A moment bootstrap for the Hubbard model on the tetramerized chain at n = 7/8

Spin-½ electrons move on an infinite one-dimensional lattice with sites A, B, C and D in each cell. Each cell's bonds, with the far end's cell offset in brackets, are of three types:
  α (in tetramers): A–B, C–D, with t = 1
  β (in tetramers): B–C, with t = 1
  γ (between tetramers): D–A(1), with t = 0.5
Each site has two bonds.

  H = −Σ_bonds t T_ij + Σ_sites U d_i,

with T_ij = Σ_σ (c†_iσ c_jσ + h.c.), n_i = n_i↑ + n_i↓ and d_i = n_i↑ n_i↓. Here U = 6. There are n = 7/8 electrons per site, or 7/2 per cell, and e is the ground-state energy per site. Which families of operators raise the lower bound on e most?

Bounds on e are rounded outwards (lower ones down, upper ones up). Gaps and percentages come from the rounded bounds.

For any operators O_a, the matrix ⟨O_a† O_b⟩ is positive semidefinite. The expectation values (moments) of a ground state averaged over the symmetries of H obey this. So the least energy of all symmetric moments that do, and that have the given density, is a lower bound, which a sum of squares certifies. Sites are named by position, so B1 is site B of cell 1. The equations of motion
  [c↑(A1), H] = −0.5 c↑(D0) + 6 n↓(A1) c↑(A1) − c↑(B1),
  [c↑(B0), H] = −[c↑(A0) + c↑(C0)] + 6 n↓(B0) c↑(B0)
suggest which O to try.

Positive density matrices on single bonds, kept throughout, give e ≥ −0.8294. At that optimum the amplitudes g = ⟨c†_i↑ c_j↑⟩ around site A have Σg² = 0.346² + 0.320² ≈ 0.222, within Pauli's limit ⟨n↑⟩(1 − ⟨n↑⟩) = 0.418 × 0.582 ≈ 0.243. Operators are taken from windows: those of radius 0 to 4, counted in bonds, around the sites A0 B0 hold 2, 4, 6, 8 and 10 sites. Taking as O every c_i and c†_i in the largest window gives −0.8163. That optimum has Σg² = 0.315² + 0.292² ≈ 0.184. The site is empty, spin up, spin down or doubly occupied with probabilities 0.1875, 0.38745, 0.38745 and 0.0376, for which Cauchy–Schwarz allows 0.38745(√0.1875 + √0.0376)² ≈ 0.152, so no state has these moments. Adding b_iσ = (2n_i,−σ − 1)c_iσ gives −0.6151. With windows of radius 0, 1, 2, 3 and 4 this bound is −0.8294, −0.6383, −0.6172, −0.6154 and −0.6151.

Upper bounds come from trial states. Uncorrelated sites, filled at random so as to minimize just the on-site terms, have energy 0. A Hartree–Fock state in a doubled cell (local spins up to 0.46, a net spin of 0.03 per site, densities that differ by up to 0.45 on equivalent sites) gives e ≤ −0.3675. Matrix-product states of bond dimension 16, 40 and 100 give e ≤ −0.5108, −0.5130 and −0.5134. A gap is the distance from a lower bound to −0.5134, relative to the energy 0.5134 gained over the uncorrelated sites.

Each round now tries every remaining family and keeps the best. One-site operators fill the window of radius 2, and the others that of radius 1, which has 3 bonds. Here a pair i, j is a bond; a triple i, j, k is any three connected sites; l is two bonds from i; ñ_i = n_i − 1; S is the spin. Adjoints and all spin components are included. The 3-site ρ is the density matrix of the sites A0 B0 C0 and C0 D0 A1. A ground state also has ⟨[H, O]⟩ = 0, which is tried for number-conserving O of low degree whose equation needs no new moments. Each entry is the rise of the rounded lower bound, in percent of the distance 0.1017 from −0.6151 to the upper bound, and 0 stands for anything under 0.05.
family | new moments at first | round 1 | round 2 | round 3 | round 4 | round 5 | round 6
{n_i, n_i², S_i, c†_i c_j} | 78 | 3.3 | 0 | 0 | 0 | 0 | 0
{c_i c_i, c_i c_j} | 24 | 0 | 0.2 | 0 | 0 | 0 | 0
ñ_i c_j | 84 | 8.1 | 2.2 | 1.8 | 1.7 | 1.1 | 1.5
S_i c_j | 88 | 28.2 | 10.5 | kept | kept | kept | kept
c†_i c_j c_j | 82 | 3.1 | 4.2 | 2.6 | 3.5 | 1.9 | 1.8
ñ_i ñ_j | 5 | 0 | 0 | 0 | 0 | 0 | 0
S_i b_j | 88 | 10.7 | 5.4 | 6.4 | kept | kept | kept
c†_i c_j c_k | 223 | 13.0 | 1.5 | 2.2 | 2.7 | 2.1 | kept
ñ_i c_l | 72 | 1.0 | 0.6 | 0.9 | 0.4 | 0.5 | 1.1
S_i c_l | 76 | 8.9 | 4.2 | 2.7 | 5.2 | kept | kept
3-site ρ | 148 | 45.3 | kept | kept | kept | kept | kept
⟨[H, O]⟩ = 0 | 0 | 0.9 | 2.3 | 3.4 | 2.7 | 1.3 | 1.5
Once 3-site ρ is in, the gain from ⟨[H, O]⟩ = 0 grows from 0.9% to 2.3%. Most of what c†_i c_j c_k offered in round 1 is also supplied by 3-site ρ.

In the ladder each row adds to those above it. The last columns are some uncertified means at one optimum. Sums and limits use their unrounded values.
added | moments | largest matrix | seconds for this solve alone | lower bound | gap | d_i on B and C | T_ij on α | T_ij on β | S_i·S_j on β | S_i·S_j on γ | Σg² | its Cauchy–Schwarz limit
bonds only | 30 | 4 | <0.1 | −0.8294 | 62% | 0.083 | 1.385 | 1.501 | −0.497 | −0.429 | 0.222 | 0.173
c_i | 48 | 10 | <0.1 | −0.8163 | 59% | 0.061 | 1.258 | 1.354 | −0.508 | −0.469 | 0.184 | 0.152
b_i | 96 | 20 | <0.1 | −0.6151 | 20% | 0.050 | 1.032 | 1.032 | −0.458 | −0.506 | 0.097 | 0.131
3-site ρ | 244 | 20 | 0.1 | −0.5690 | 11% | 0.052 | 1.023 | 0.924 | −0.261 | −0.246 | 0.096 | 0.137
S_i c_j | 308 | 26 | 0.1 | −0.5583 | 8.7% | 0.051 | 1.001 | 0.920 | −0.272 | −0.246 | 0.092 | 0.137
S_i b_j | 388 | 32 | 0.2 | −0.5518 | 7.5% | 0.051 | 0.991 | 0.918 | −0.273 | −0.261 | 0.089 | 0.135
S_i c_l | 451 | 36 | 0.3 | −0.5465 | 6.4% | 0.050 | 0.987 | 0.903 | −0.268 | −0.241 | 0.087 | 0.134
c†_i c_j c_k | 660 | 48 | 0.4 | −0.5444 | 6.0% | 0.050 | 0.984 | 0.896 | −0.268 | −0.242 | 0.086 | 0.134
c†_i c_j c_j | 741 | 54 | 0.7 | −0.5426 | 5.7% | 0.049 | 0.983 | 0.885 | −0.266 | −0.244 | 0.087 | 0.135
all the others at once | 944 | 64 | 1 | −0.5386 | 4.9% | 0.049 | 0.979 | 0.875 | −0.265 | −0.243 | 0.086 | 0.136
A spin with two neighbours has Σ_j S_i·S_j ≥ −1. In the row 'b_i', site A holds a spin with probability 0.819, which allows −0.819, yet the sum is −0.991. The later rows respect this to 0.01 at that site.

From the bound −0.5426 after round 6, leaving out c_i costs 0.0288; b_i costs 0.0165; S_i c_j costs 0.0111; S_i b_j costs 0.0068; 3-site ρ costs 0.0033; S_i c_l costs 0.0031; c†_i c_j c_k costs 0.0020; c†_i c_j c_j costs 0.0018.

The gap 0.0252 of the best bound splits among the terms of H by the difference of their uncertified means:
term | coefficient per site | mean in the bound | in the best trial state | part of the gap
d_i on A and D | 3 | 0.0343 | 0.0334 | −0.0027
d_i on B and C | 3 | 0.0490 | 0.0478 | −0.0036
T_ij on α bonds | −0.5 | 0.9792 | 0.9895 | −0.0052
T_ij on β bonds | −0.25 | 0.8746 | 0.8011 | 0.0184
T_ij on γ bonds | −0.125 | 0.6433 | 0.4962 | 0.0184
These approximate parts add up to 0.0253.

Result: −0.5386 ≤ e ≤ −0.5134, a gap of 4.9%. The best mean-field energy found, −0.3675, is too high by 0.1459 to 0.1711.